Bound states of a waveguide dead end with one lead

· · · · ↑ ·
A · · B C ·
D · E F · ·
G · · H · ·
I J K L M N
O · · P · ·
Q · · · · ·

A to Q are unit squares. The arrow continues its row or column to infinity. With hard walls, bound the eigenvalues λₙ of −∇² below the continuum.

Bounds are rounded outwards (lower ones down, upper ones up). Gaps and binding energies come from the printed numbers.

The lead is 1 wide, so the continuum's edge is π² = 9.869604. Cutting off the lead and separating these pieces, with Neumann conditions on all sides that aren't entirely wall, can only lower any level that lies below the edge:

piece | size | hard on | levels/π²
ADG | 1×3 | left, right, top | too high: 1 + (1/6)² = 37/36
BC, EF | 2×1 | left, right | (1/2)² + 0 = 1/4; too high: 1 + 0 = 1
H | 1×1 | left, right | too high: 1 + 0 = 1
I | 1×1 | left | (1/2)² + 0 = 1/4; too high: (1/2)² + 1 = 5/4
JK | 2×1 | bottom, top | too high: 0 + 1 = 1
L | 1×1 | no side | 0 + 0 = 0; too high: 0 + 1 = 1
MN | 2×1 | right, bottom, top | too high: (1/4)² + 1 = 17/16
OQ | 1×2 | left, right, bottom | too high: 1 + (1/4)² = 17/16
P | 1×1 | left, right, bottom | too high: 1 + (1/2)² = 5/4

With four values below 1, at most four levels lie there. Hard walls around ADGIOQ give 37/36, too high to show binding.

Cut each lead off. A hard wall at the cut raises the levels. A Robin wall with the coefficient κ = √(t − ε), where t is that lead's threshold, can only lower any level that lies below the energy ε. With ε at the edge, finite elements (Lehmann–Goerisch from below, Ritz from above) bracket the count:

lead kept, in widths | Robin levels ≥ | hard levels ≤ | count | time
0 | 6.521, 7.288, 7.947, 8.747, 10.74 | 6.525, 7.775, 7.949, 10.75 | 3 to 4 | 0.5 s
1/2 | 6.522, 7.578, 7.947, 9.100, 10.74 | 6.524, 7.661, 7.949, 9.809, 10.75 | 4 | 0.5 s
3/2 | 6.522, 7.618, 7.947, 9.265, 10.74 | 6.524, 7.624, 7.949, 9.396, 10.75 | 4 | 0.5 s

Putting ε at each level gives the lower bounds below, and trial tails that decay at the rate κ give the upper ones. Binding is the edge minus the upper bound.

n | κ | lower | upper | binding/edge | gap/binding
1 | 1.829 | 6.52310 | 6.52343 | 33.9% | 0.0099%
2 | 1.499 | 7.62082 | 7.62105 | 22.8% | 0.010%
3 | 1.385 | 7.94795 | 7.94818 | 19.5% | 0.012%
4 | 0.7405 | 9.32072 | 9.32097 | 5.56% | 0.046%

So exactly four levels lie below the edge. The maps give the trial probabilities in percent (uncertified), with the sign of ψ, or ± where both signs matter.

n = 1, with under 1% in the lead:
<1  ·  · <1 <1  ·
<1  · <1  2  ·  ·
<1  ·  ·  9  ·  ·
<1 <1  8 66  8 <1
<1  ·  ·  7  ·  ·
<1  ·  ·  ·  ·  ·

n = 2, with 2% in the lead:
 <1   ·   · +25 +11   ·
 <1   ·  +9 +47   ·   ·
 <1   ·   ·  +4   ·   ·
 <1  <1  <1  −2  <1  <1
 <1   ·   ·  <1   ·   ·
 <1   ·   ·   ·   ·   ·

n = 3, with under 1% in the lead:
 <1   ·   ·  <1  <1   ·
 +1   ·  <1  <1   ·   ·
+11   ·   ·  <1   ·   ·
+60 +17  +1  <1  <1  <1
+10   ·   ·  <1   ·   ·
 <1   ·   ·   ·   ·   ·

n = 4, with 26% in the lead:
 <1   ·   · +10 +36   ·
 <1   ·  −5 −17   ·   ·
 <1   ·   ·  −5   ·   ·
 <1  <1  <1  +1  <1  <1
 <1   ·   ·  <1   ·   ·
 <1   ·   ·   ·   ·   ·